SU(2) electrons at fillings 1/2, 4/5 and 11/10 of the n = 1 Landau level, in an inversion layer

Electrons with two degenerate flavours on the infinite plane are confined to the n = 1 Landau level, with ν particles per flux quantum. Lengths are in magnetic lengths ℓ, and energies in e²/ℓ. The Coulomb law is averaged over a frozen Fang–Howard profile of density ∝ z² exp(−z). The pair potential v(r) has the transform v̂(k) = (2π/k)(8 + 9k + 3k²)/(8(1 + k)³). The level's form factor is F = 1 − (1/2)x, with x = k². We bound ε, the least interaction energy per particle less the uniform mean field, over all flavour states, in this projected model.

Bounds are rounded outwards: lower ones and their terms down, and upper ones (the trial states' energies) up. Gaps and percentages come from the printed numbers.

The guiding centres Rⱼ have a structure factor s = ⟨|Σⱼ exp(ik·Rⱼ)|²⟩/N ≥ 0, averaged over angles and without the mean density's peak. Write x = k² and [f] = ∫s f exp(−x/2) dx. A particle has on average aₘ = 2ν − 2(−1)ᵐ + [Lₘ] ≥ 0 partners of relative angular momentum m, with Laguerre's Lₘ(x). Swapping a pair's flavours gives −(−1)ᵐ, so the SU(2) generators' structure factor, also nonnegative, has moments [Lₘ]′ = 3 − (3/2)aₘ for even m and −3 + (1/2)aₘ for odd m. Pairs of holes can't be negative in number either, so aₘ ≥ 12 − 12/ν for odd m and 4 − 4/ν for even m. With U = (1 − (1/2)x)² v̂/(4π), ε = ε₀ + [U]/2, where ε₀ = −½∫U exp(−x/2) dx = −0.21999, rounded down. Since s ≥ 0, any W ≤ U has [W] ≤ [U], and any Y ≥ 0 has [Y] ≥ 0. A certificate is a W whose moment the constraints bound from below. Interval arithmetic proves each inequality for all x > 0.

ν = 1/2.
W = 0.0133L₀ + 0.0126L₂ + 0.0025L₃ = 0.0284 − 0.0327x + 0.0201x²/2 − 0.0025x³/6 ≤ U

x | 0.5 | 1 | 2.1 | 4 | 7 | 9.9 | 15
U | 0.1585 | 0.0391 | 0.0002 | 0.0440 | 0.1609 | 0.2870 | 0.5177
W | 0.0145 | 0.0053 | 0.0002 | 0.0317 | 0.1490 | 0.2854 | 0.3929

So [W] = 0.0468 − 0.0568ν + 0.0133a₀ + 0.0126a₂ + 0.0025a₃, and ε ≥ −0.21999 + 0.00920 = −0.21079.

ν = 4/5.
W = 0.00664L₀ − 0.000005L₁ + 0.006755L₂ − 0.000005L₃ − 0.00003L₄ + 0.000135L₅ = 0.01349 − 0.014045x + 0.00791x²/2 − 0.001225x³/6 + 0.000645x⁴/24 − 0.000135x⁵/120 ≤ U
Y = 0.00002L₀ − 0.00001L₁ + 0.00001L₂ − 0.00001L₃ + 0.00002L₄ − 0.00001L₅ = 0.00002 − 0.00001x + 0.00003x³/6 − 0.00003x⁴/24 + 0.00001x⁵/120 ≥ 0

x | 0.5 | 1 | 2 | 4 | 7.2 | 10 | 15.2
U | 0.1585 | 0.0391 | 0 | 0.0440 | 0.1694 | 0.2915 | 0.5268
W | 0.0074 | 0.0032 | −0.00002 | 0.0133 | 0.0916 | 0.2206 | 0.5186
Y | 0.00002 | 0.00001 | 0.00002 | 0.0001 | 0.0001 | 0.0008 | 0.0183

So [W] − [Y]′ = 0.02624 − 0.02698ν + 0.00667a₀ + 0.00677a₂ + 0.00014a₅, and ε ≥ −0.21999 + 0.00232 = −0.21767.

ν = 11/10.
W = 0.00624L₀ + 0.0063L₂ + 0.00008L₅ = 0.01262 − 0.013x + 0.0071x²/2 − 0.0008x³/6 + 0.0004x⁴/24 − 0.00008x⁵/120 ≤ U

x | 0.5 | 1 | 1.4 | 2 | 4 | 7.5 | 10 | 16.7
U | 0.1585 | 0.0391 | 0.0104 | 0 | 0.0440 | 0.1821 | 0.2915 | 0.5957
W | 0.0070 | 0.0031 | 0.0011 | −1×10⁻⁶ | 0.0125 | 0.0955 | 0.2043 | 0.5950

So [W] ≥ 0.00180 + 0.00624(a₀ − 4/11) + 0.0063(a₂ − 4/11) + 0.00008(a₅ − 12/11), and ε ≥ −0.21999 + 0.00090 = −0.21909.

Upper bounds come from Hartree–Fock states with full flavours and one partly filled. Uniform occupation f of a flavour gives its particles fε₀.

State | ν = 1/2 | ν = 4/5 | ν = 11/10
uniform occupation | −0.1099 | −0.1759 | −0.2019
stripes | −0.1914 (period 5.2) | −0.2056 (period 5.7) | −0.2123 (period 7.3)
triangular Wigner crystal | −0.1918 | −0.2108 (of holes) | −0.2146
triangular crystal of 2-particle bubbles | −0.1948 | −0.2048 (of holes) | −0.2093
triangular crystal of 3-particle bubbles | −0.1928 | – | –

Optimized lower bounds follow, first from the pair constraints up to a given m, and last with one group of them left out.

Constraints | ν = 1/2 | ν = 4/5 | ν = 11/10 | Time
s ≥ 0 alone | −0.2200 | −0.2200 | −0.2200 | –
m ≤ 1 | −0.2200 | −0.2200 | −0.2200 | 0.06 s
m ≤ 3 | −0.2108 | −0.2180 | −0.2196 | 0.08 s
m ≤ 5 | −0.2108 | −0.2176 | −0.2191 | 0.1 s
m ≤ 7 | −0.2108 | −0.2176 | −0.2191 | 0.1 s
m ≤ 11 | −0.2108 | −0.2176 | −0.2191 | 0.2 s
m ≤ 15 | −0.2107 | −0.2176 | −0.2191 | 0.3 s
m ≤ 19 | −0.2107 | −0.2175 | −0.2191 | 0.2 s
m ≤ 19 without aₘ ≥ 0 | −0.2200 | −0.2200 | −0.2191 | –
m ≤ 19 without the flavour channel | −0.2107 | −0.2176 | −0.2191 | –
m ≤ 19 without hole pairs | – | – | −0.2200 | –

With gaps relative to the best trial energy:
At ν = 1/2, −0.2107 ≤ ε ≤ −0.1948 (8.2%); at maximal polarization, the pair constraints of the one partly filled flavour give ε ≥ −0.2106.
At ν = 4/5, −0.2175 ≤ ε ≤ −0.2108 (3.2%); at maximal polarization, the pair constraints of the one partly filled flavour give ε ≥ −0.2137.
At ν = 11/10, −0.21909 ≤ ε ≤ −0.2146 (2.1%); at maximal polarization, the pair constraints of the one partly filled flavour give ε ≥ −0.2151.

The first amplitudes at the relaxations' optima are uncertified, and 0 means under 0.0005.

m | 0 | 1 | 2 | 3 | 4 | 5 | 6 | 7
pseudopotential Vₘ | 0.374 | 0.311 | 0.289 | 0.249 | 0.222 | 0.203 | 0.188 | 0.176
ν = 1/2: aₘ with pair constraints | 0 | 1.40 | 0 | 0 | 0.17 | 5.50 | 0 | 1.09
in the best trial state | 0 | 1.45 | 0 | 1.64 | 0 | 2.28 | 0 | 2.47
ν = 4/5: aₘ with pair constraints | 0 | 3.07 | 0 | 1.03 | 3.93 | 0.41 | 0.08 | 4.76
in the best trial state | 0 | 3.00 | 0 | 3.04 | 0 | 3.18 | 0 | 3.35
ν = 11/10: aₘ with pair constraints | 0.36 | 3.99 | 0.36 | 2.93 | 2.95 | 1.09 | 1.43 | 5.72